H in an anisotropic trap, m = 1: a two-sided bound from Temple's inequality, and the terms that raise the lower bound

An electron moves at distance r from a charge 1 fixed at the origin, and at distance ρ from the z axis. A harmonic trap centred on the origin has frequency 1.5 along z and 0.4 across. E is the lowest level with angular momentum 1 about the z axis. In atomic units
  H = −∇²/2 + V, with V = −1/r + 2ρ²/25 + 9z²/8.
The task is to bound E from both sides, without a basis set. Proved bounds are rounded outwards at each step, starting from unrounded values. The window and the final percentages come from the printed energies, and a number after “at most” is rounded up.

The configurations are 0 ≤ ρ ≤ r, and V = −1/r + 9r²/8 − 209ρ²/200. The lowest state is unique and has no nodes beyond those that its symmetry forces, so it is χ times a function of r and ρ, where χ = x + iy. As ∇²χ = 0, ∇²(χf) = χΔf, where Δf = ∇²f + 2∇χ·∇f/χ. Then
  |∇r|² = 1, |∇ρ|² = 1, ∇r·∇ρ = ρ/r, Δr = 4/r, Δρ = 3/ρ.

Let E₁ be the next level among states of this form, or the start of their continuum if there is none. On these states (H − E)(H − E₁) ≥ 0, as no level lies between. For a trial state with mean ⟨H⟩ < E₁ and variance σ² = ⟨H²⟩ − ⟨H⟩², that gives
  ⟨H⟩ − σ²/(E₁ − ⟨H⟩) ≤ E ≤ ⟨H⟩ (Temple's inequality).
E₁ may be replaced by a proved lower bound that is still above ⟨H⟩, but not by a variational estimate, which is too high. So first bound E₁ from below.

Share the kinetic energy between K = −κ∇²/2 − 1/r and L = −η²∇²/2 + 2ρ²/25 + 9z²/8, with κ + η² = 1.
Take K first. This is hydrogen-like, with levels −1/(2κn²), and among all states with this symmetry there is one with n = 2 below those with n = 3. So its two lowest levels are at least K₀ = −1/(8κ) and K₁ = −1/(18κ).
Now take L. This is an oscillator with frequencies 0.4η across the axis and 1.5η along it. So its two lowest levels are at least L₀ = 1.55η and L₁ = 2.35η.
By Weyl's inequality, E₁ is at least K₁ + L₀ and at least K₀ + L₁. Scan η from 0 to 0.95 in steps of 0.05. Some of the results, including the best, are:
  η | K₁ + L₀ | K₀ + L₁
  0 | −0.056 | −0.125
  0.3 | 0.403 | 0.567
  0.6 | 0.843 | 1.214
  0.9 | 1.102 | 1.457
  0.85 | 1.117 | 1.547
The best is η = 0.85, which proves E₁ ≥ 1.547.

Another way is to use 1/r ≤ 1/ρ, where ρ is the distance from the axis, and leave out the trap across it. The motions along and across the axis then separate. Across it, there is a two-dimensional hydrogen-like atom, with levels −1/(2n²), and with this angular momentum the lowest two have n = 3/2 and 5/2, and are −2/9 and −2/25. Along it, there is an oscillator of frequency 1.5, whose two lowest levels of this symmetry are 0.75 and 3.75. Exciting one or the other gives at least 0.670 or 3.527, which proves E₁ ≥ 0.670.

The better of these is E₁ ≥ 1.547. Now take ψ = χP exp(−S). For any function g,
  H(χg exp(−S)) = χ(Wg + ∇S·∇g − Δg/2) exp(−S), with W = V + ΔS/2 − |∇S|²/2.
The variance is the mean square of Hψ/ψ − ⟨H⟩, the deviation of the local energy. Each round shows how much of it lies in a few regions, but chooses its term by scanning a fixed list of 16 terms for P and 3 for S, with S limited to three terms in all. A constant in a denominator is tried at two values, and the better is used. Terms are ranked by the lower bound that they give. The best term, one of the next four, the one with the lowest ⟨H⟩ and a few drawn at random are shortlisted and optimized more thoroughly, and the best of them is kept. A large variational calculation, which is no part of the proof, is done first to set the regions and the constants, to measure gains and to judge when to stop.
The tables below are only computed. Those of the shortlists use unrounded values, and leave out near-ties with the best. For each state that is kept, P is optimized again after S is rounded, and ⟨H⟩ and σ² are enclosed by quadrature with rigorous error bounds.

Start with S = 1.6r and P = 1. The local energy is
  W = 2.2/r − 1.28 + 1.125r² − 1.045ρ²,
so its mean and variance follow from those of its terms, which are shown rounded:
  term | mean | covariances with the terms so far
  1/r | 0.80000 | 0.2133
  r² | 2.9297 | −0.781, 7.439
  ρ² | 2.3437 | −0.625, 5.951, 5.493
Then ⟨H⟩ ≈ 1.3267 and σ² ≤ 1.47. Temple's correction is at most 1.47/0.220 ≤ 6.69, which proves −5.37 ≤ E ≤ 1.327.

Round 1. Of four regions, which may overlap, those with the most variance are:
  region | probability | share of σ² | mean deviation there
  r < 1 | 22% | 29% | 0.8
  r > 3 | 4% | 29% | 1.6
  ρ < 0.8 | 19% | 32% | 1.0
With S = αr, some shortlisted terms for P have these values of ∇S·∇g − Δg/2:
  g = 1/(3 + r): 2/(r(3 + r)²) − α/(3 + r)² − 1/(3 + r)³
  g = ρ²: 2αρ²/r − 4
  g = r: α − 2/r
With all the parameters optimized again for each shortlisted term:
  term | its coefficient | ⟨H⟩ | σ² | lower bound
  r² − ρ² in S | 0.52 | 1.0349 | 0.139 | 0.764
  1/(3 + r) in P | −2.8 | 1.2516 | 0.729 | −1.22
  ρ² in P | 2.9 | 1.0653 | 0.454 | 0.123
  r in P | 4.8 | 1.2465 | 0.687 | −1.04
Keep r² − ρ² in S. Rounded, S = 1.06r + 0.5(r² − ρ²) and P = 1.
Then ⟨H⟩ ≈ 1.0343 and σ² ≤ 0.140. Temple's correction is at most 0.140/0.512 ≤ 0.274, which proves 0.760 ≤ E ≤ 1.035.

Round 2. Of four regions, which may overlap, those with the most variance are:
  region | probability | share of σ² | mean deviation there
  r < 1 | 10% | 34% | 0.42
  r > 3 | 15% | 48% | 0.47
  ρ > 3 | 14% | 47% | 0.49
With S = αr + β(r² − ρ²), some shortlisted terms for P have these values of ∇S·∇g − Δg/2:
  g = r³: −9r + 3αr² + 6βr³ − 6βrρ²
  g = 1/(3 + r): 2/(r(3 + r)²) − α/(3 + r)² − 2βr/(3 + r)² + 2βρ²/(r(3 + r)²) − 1/(3 + r)³
With all the parameters optimized again for each shortlisted term:
  term | its coefficient | ⟨H⟩ | σ² | lower bound
  r³ in P | −0.0029 | 1.017122 | 0.0934 | 0.841
  r² in S | 0.17 | 0.976216 | 9.34×10⁻⁴ | 0.97458
  1/(3 + r) in P | −2.5 | 0.992239 | 0.0371 | 0.9253
Keep r² in S. Rounded, S = 0.45r + 0.494(r² − ρ²) + 0.172r² and P = 1.
Then ⟨H⟩ ≈ 0.976215 and σ² ≤ 9.37×10⁻⁴. Temple's correction is at most 9.37×10⁻⁴/0.570 ≤ 0.00165, which proves 0.97456 ≤ E ≤ 0.97622.

Round 3. Of four regions, which may overlap, those with the most variance are:
  region | probability | share of σ² | mean deviation there
  r < 1 | 9% | 21% | −0.002
  r > 3 | 6% | 20% | 0.003
  ρ < 0.8 | 7% | 30% | −0.034
With S = αr + β(r² − ρ²) + γr², some shortlisted terms for P have these values of ∇S·∇g − Δg/2:
  g = 1/(10 + r²): 5/(10 + r²)² − 2αr/(10 + r²)² − 4βr²/(10 + r²)² + 4βρ²/(10 + r²)² − 4γr²/(10 + r²)² − 4r²/(10 + r²)³
  g = r: −2/r + α + 2βr − 2βρ²/r + 2γr
  g = 1/(1 + r): 2/(r(1 + r)²) − α/(1 + r)² − 2βr/(1 + r)² + 2βρ²/(r(1 + r)²) − 2γr/(1 + r)² − 1/(1 + r)³
  g = ρ²: −4 + 2αρ²/r + 4γρ²
With all the parameters optimized again for each shortlisted term:
  term | its coefficient | ⟨H⟩ | σ² | lower bound
  1/(10 + r²) in P | −2.4 | 0.976237 | 8.35×10⁻⁴ | 0.97477
  ρ²/(1 + r) in P | −0.14 | 0.976124 | 5.37×10⁻⁴ | 0.97518
  r in P | −0.14 | 0.976232 | 8.73×10⁻⁴ | 0.97470
  ρ²/(r(3 + r)) in P | −0.21 | 0.976067 | 2.79×10⁻⁴ | 0.97558
  1/(1 + r) in P | 0.18 | 0.976231 | 8.35×10⁻⁴ | 0.97477
  ρ² in P | no gain (meaning under about 1% of what is left to gain)
Keep ρ²/(r(3 + r)) in P. Rounded, S = 0.405r + 0.516(r² − ρ²) + 0.175r² and P = 1 − 0.2ρ²/(r(3 + r)).
Then ⟨H⟩ ≈ 0.9760680 and σ² ≤ 2.82×10⁻⁴. Temple's correction is at most 2.82×10⁻⁴/0.570 ≤ 4.95×10⁻⁴, which proves 0.975572 ≤ E ≤ 0.976068.

Round 4. Of four regions, which may overlap, those with the most variance are:
  region | probability | share of σ² | mean deviation there
  r < 1 | 9% | 36% | −0.001
  r > 3 | 6% | 21% | 0.006
  ρ < 0.8 | 7% | 45% | −0.009
With S = αr + β(r² − ρ²) + γr², some shortlisted terms for P have these values of ∇S·∇g − Δg/2:
  g = r³: −9r + 3αr² + 6βr³ − 6βrρ² + 6γr³
  g = 1/(3 + r): 2/(r(3 + r)²) − α/(3 + r)² − 2βr/(3 + r)² + 2βρ²/(r(3 + r)²) − 2γr/(3 + r)² − 1/(3 + r)³
With all the parameters optimized again for each shortlisted term:
  term | its coefficient | ⟨H⟩ | σ² | lower bound
  ρ² in P | 0.019 | 0.976063 | 2.63×10⁻⁴ | 0.97560
  r³ in P | −0.0018 | 0.976068 | 2.36×10⁻⁴ | 0.97565
  1/(3 + r) in P | 11 | 0.976056 | 1.94×10⁻⁴ | 0.97572
  r in P | −0.12 | 0.976068 | 2.54×10⁻⁴ | 0.97562
Keep 1/(3 + r) in P. Rounded, S = 0.17r + 0.524(r² − ρ²) + 0.192r² and P = 1 − 0.9ρ²/(r(3 + r)) + 11/(3 + r).
Then ⟨H⟩ ≈ 0.9760569 and σ² ≤ 1.97×10⁻⁴. Temple's correction is at most 1.97×10⁻⁴/0.570 ≤ 3.46×10⁻⁴, which proves 0.975710 ≤ E ≤ 0.976057.

Round 5. Of four regions, which may overlap, those with the most variance are:
  region | probability | share of σ² | mean deviation there
  r < 1 | 9% | 36% | 0.002
  r > 3 | 6% | 21% | −0.004
  ρ < 0.8 | 7% | 47% | −0.003
With S = αr + β(r² − ρ²) + γr², some shortlisted terms for P have these values of ∇S·∇g − Δg/2:
  g = ρ⁶/r⁴: −24ρ⁴/r⁴ + 22ρ⁶/r⁶ + 2αρ⁶/r⁵ − 8βρ⁶/r⁴ + 8βρ⁸/r⁶ + 4γρ⁶/r⁴
  g = r² − ρ²: −1 + 2αr − 2αρ²/r + 4βr² − 4βρ² + 4γr² − 4γρ²
With all the parameters optimized again for each shortlisted term:
  term | its coefficient | ⟨H⟩ | σ² | lower bound
  ρ⁶/r⁴ in P | −0.0074 | 0.9760367 | 1.08×10⁻⁴ | 0.975848
  ρ² in P | −0.0089 | 0.9760653 | 1.71×10⁻⁴ | 0.975765
  r² − ρ² in P | 1.4 | 0.9760330 | 6.56×10⁻⁵ | 0.975918
Keep r² − ρ² in P. Rounded, S = 0.12r + 0.48(r² − ρ²) + 0.189r² and P = 1 + 13.5ρ²/(r(3 + r)) − 310/(3 + r) + 2(r² − ρ²).
Then ⟨H⟩ ≈ 0.9760330 and σ² ≤ 6.63×10⁻⁵. Temple's correction is at most 6.63×10⁻⁵/0.570 ≤ 1.17×10⁻⁴, which proves 0.975916 ≤ E ≤ 0.976034.
Only five rounds were planned, so stop here.

The window is 1.2×10⁻⁴ wide. The large variational calculation gives E ≈ 0.976023 and E₁ ≤ 1.889 (computed). So 91% of the window lies below E, and a better bound on E₁ could cut Temple's correction by at most 38%.